Weighted clusters for the spin-1/2 XXZ model on the stacked trellis lattice, J = (−0.5, 0.2, 1, 0.5), Δ = 0.5

Spins 1/2 sit on the infinite stacked trellis lattice (identical layers directly above each other). Its 3D cell has two sites (A1, A2), and A1(1,0,0) is A1 shifted by (1,0,0) cells. Each cell's seven bonds form four symmetry classes:
class 1, J₁ = −0.5: A1–A1(1,0,0), A2–A2(1,0,0) (in a layer, making chains)
class 2, J₂ = 0.2: A1–A2, A1–A2(1,0,0) (in a layer, making chains)
class 3, J₃ = 1: A1–A2(0,1,0) (in a layer, making dimers)
class 4, J₄ = 0.5: A1–A1(0,0,1), A2–A2(0,0,1) (between layers, making chains)
H = Σ J (SˣᵢSˣⱼ + SʸᵢSʸⱼ + Δ SᶻᵢSᶻⱼ) counts each bond once, with Δ = 0.5 and ħ = 1. Bound the ground-state energy per site, e.

Bounds are rounded outwards (lower ones down, upper ones up). Gaps and percentages come from the printed numbers.

Let t₁, t₂, t₃, t₄ be the means of ⟨SˣSˣ + SʸSʸ⟩ over each class and z₁, z₂, z₃, z₄ those of ⟨SᶻSᶻ⟩ over each class. Then e = −0.5 t₁ + 0.2 t₂ + 0.5 t₃ + 0.5 t₄ − 0.25 z₁ + 0.1 z₂ + 0.25 z₃ + 0.25 z₄. One bond splits by its total Sᶻ, with levels −0.1875, 0.3125, −0.0625 in class 1; −0.125, 0.075, 0.025 in class 2; −0.625, 0.375, 0.125 in class 3; −0.3125, 0.1875, 0.0625 in class 4. Term by term, e ≥ −0.1875 − 0.125 − (1/2) × 0.625 − 0.3125 = −0.9375.

Any state bounds e from above. These repeat a unit along the given cell vectors, perhaps with commuting or disjoint gates on top, so that interval arithmetic can evaluate them on the infinite lattice.
optimized unit | repeated by | e ≤
four unentangled spins | (1,0,0) (0,1,0) (0,0,2) | −0.425 + 10⁻⁶
four spins with 14 commuting gates exp(−iθSᶻSᶻ), one a bond, in local axes | (1,0,0) (0,1,0) (0,0,2) | −0.4678
one 16-site and one 8-site cluster | (3,0,0) (1,−1,2) (0,1,2) | −0.4648
one 16-site and one 8-site cluster joined by three 4-site and four 3-site gates | (3,0,0) (1,−1,2) (0,1,2) | −0.4686

For Anderson's cluster bound, spread one cell's total couplings, −1 for t₁, 0.4 for t₂, 1 for t₃, 1 for t₄, −0.5 for z₁, 0.2 for z₂, 0.5 for z₃ and 0.5 for z₄, over the matching terms in a cluster, to make an operator W. Averaged over its symmetry copies, ⟨W⟩ = 2e in the ground state, so e ≥ λ/2 for its lowest eigenvalue λ. The weights can be tuned, and other terms added with weights that cancel over equivalent places, since neither changes that average. These are five of 38 clusters tried with tuned weights, each the best trade-off of bound and simplicity in its size range, except IV, picked as a weaker contrast:
I, A1 with its seven neighbours: A1, A2(0,1,0), A2, A2(1,0,0), A1(1,0,0), A1(−1,0,0), A1(0,0,1), A1(0,0,−1)
II, A1 with its seven neighbours and two further sites: A1, A2(0,1,0), A2, A2(1,0,0), A1(1,0,0), A1(−1,0,0), A1(0,0,1), A1(0,0,−1), A2(0,1,1), A2(0,1,−1)
III, A1 with its seven neighbours and four further sites: A1, A2(0,1,0), A2, A2(1,0,0), A1(1,0,0), A1(−1,0,0), A1(0,0,1), A1(0,0,−1), A2(1,1,0), A2(−1,1,0), A2(0,1,1), A2(0,1,−1)
IV, a square with six of its 18 neighbours and two further sites: A1, A1(1,0,0), A1(1,0,1), A1(0,0,1), A2(1,0,0), A2(1,0,1), A2(0,1,0), A2(1,1,0), A2(0,1,1), A2(1,1,1), A1(0,1,0), A1(0,1,1)
V, a class-3 bond with its twelve neighbours: A1, A2(0,1,0), A1(1,0,0), A1(−1,0,0), A2(1,1,0), A2(−1,1,0), A2, A1(0,1,0), A2(1,0,0), A1(−1,1,0), A1(0,0,1), A1(0,0,−1), A2(0,1,1), A2(0,1,−1)

The table has certified lower bounds on e, with the number of free weights in brackets. The gap is from a row's best bound to the best trial state's energy, relative to that energy's magnitude, 0.4686.
cluster | sites | bonds by class | equal weights | tuned weights | added pair terms | added four-site terms | gap | seconds
I | 8 | 3+4+1+2 | −0.5496 | −0.5231 (4) | none free | −0.5231 (6) | 12% | 0.7
II | 10 | 3+4+3+4 | −0.5534 | −0.5089 (8) | −0.5087 (12) | not run | 8.6% | 1
III | 12 | 5+4+5+4 | −0.5360 | −0.5005 (12) | −0.4995 (26) | not run | 6.6% | 2
IV | 12 | 4+8+4+6 | −0.5490 | −0.5191 (2) | none free | not run | 11% | 1
V | 14 | 6+8+5+4 | −0.5379 | −0.4957 (8) | −0.4956 (10) | not run | 5.8% | 6
On V, tuned weights close 61% of the gap from −0.5379 and added pair terms 0.14%. The 10 sites of II beat the 12 of IV by 0.0104.

Number the sites of V from 1 to 14. Each row's terms share its weight evenly.
for | terms | equal weight | mean in a ground state of that W | tuned weight
t₁ | 1–3, 1–4, 2–5, 2–6 | −2/3 | 0.184 | −1.08
t₁ | 7–9, 8–10 | −1/3 | 0.415 | 0.08
t₂ | 1–7, 1–9, 2–8, 2–10 | 0.2 | −0.189 | 0.542
t₂ | 3–9, 4–7, 5–8, 6–10 | 0.2 | −0.187 | −0.142
t₃ | 1–2 | 0.2 | −0.259 | 1.098
t₃ | 3–5, 4–6 | 0.4 | −0.419 | −0.079
t₃ | 11–13, 12–14 | 0.4 | −0.361 | −0.019
t₄ | 1–11, 1–12, 2–13, 2–14 | 1 | −0.291 | 1
z₁ | 1–3, 1–4, 2–5, 2–6 | −1/3 | −0.006 | −0.548
z₁ | 7–9, 8–10 | −1/6 | −0.167 | 0.048
z₂ | 1–7, 1–9, 2–8, 2–10 | 0.1 | −0.012 | 0.115
z₂ | 3–9, 4–7, 5–8, 6–10 | 0.1 | −0.027 | 0.085
z₃ | 1–2 | 0.1 | −0.056 | −0.077
z₃ | 3–5, 4–6 | 0.2 | −0.172 | 0.276
z₃ | 11–13, 12–14 | 0.2 | −0.135 | 0.301
z₄ | 1–11, 1–12, 2–13, 2–14 | 0.5 | −0.086 | 0.5
Equal weights let t₁ be 0.184 on 1–3 but 0.415 on the equivalent 7–9. Tuning gives these two terms the weights −0.27 and 0.040, and both means become 0.238 in a mixture of the tuned W's lowest states. For total Sᶻ = 0, 1, 2, 3, 4, W's lowest levels are −0.9913, −0.9850, −0.9640, −0.9155, −0.8281, and no other sector goes below the least of them. With these rounded weights, interval Cholesky factorization proves W ≥ −0.9913, so e ≥ −0.4957.

The best lower bound is the table's entry for V with added pair terms, whose certificate isn't printed. So −0.4956 ≤ e ≤ −0.4686, which is 0.0436 to 0.0706 below the unentangled state's −0.425. Quantum Monte Carlo on 1200 sites at temperature 1/40 gives an uncertified −0.4733 ± 0.0002, 83% of the way from the lower bound to the upper.
uncertified mean | optimum of cluster V | best trial state | difference × coefficient in e
t₁ | 0.2382 | 0.2257 | 0.0063
t₂ | −0.2409 | −0.2134 | 0.0055
t₃ | −0.3249 | −0.3220 | 0.0015
t₄ | −0.2669 | −0.2533 | 0.0068
z₁ | −0.0091 | −0.0079 | −0.0003
z₂ | −0.0207 | 0.0000 | 0.0021
z₃ | −0.0867 | −0.0788 | 0.0020
z₄ | −0.0438 | −0.0312 | 0.0032
The last column adds up to 0.0271, which differs from cluster V's gap of 0.0270 owing to rounding.

Retuning cluster III, without added terms, at other values of Δ gives these bounds, beside some of its uncertified means:
Δ | e ≥ | z₁ | z₂ | z₃ | z₄
−0.1 | −0.4734 | −0.03 | −0.02 | −0.05 | −0.03
0.1 | −0.4801 | −0.03 | −0.02 | −0.06 | −0.03
0.3 | −0.4891 | −0.02 | −0.03 | −0.07 | −0.04
0.7 | −0.5151 | 0.003 | −0.03 | −0.10 | −0.05
0.9 | −0.5355 | 0.04 | −0.06 | −0.13 | −0.08
1.3 | −0.6305 | 0.18 | −0.18 | −0.22 | −0.19
Used as a trial state at another Δ, the original ground state has energy e + (−0.5 z₁ + 0.2 z₂ + 0.5 z₃ + 0.5 z₄)(Δ − 0.5), which can't be below that row's bound. Since e ≤ −0.4686, Δ = 0.9 gives −0.5 z₁ + 0.2 z₂ + 0.5 z₃ + 0.5 z₄ ≥ (−0.5355 + 0.4686)/0.4 ≥ −0.168 and Δ = −0.1 gives −0.5 z₁ + 0.2 z₂ + 0.5 z₃ + 0.5 z₄ ≤ (−0.4734 + 0.4686)/(−0.6) ≤ 0.008.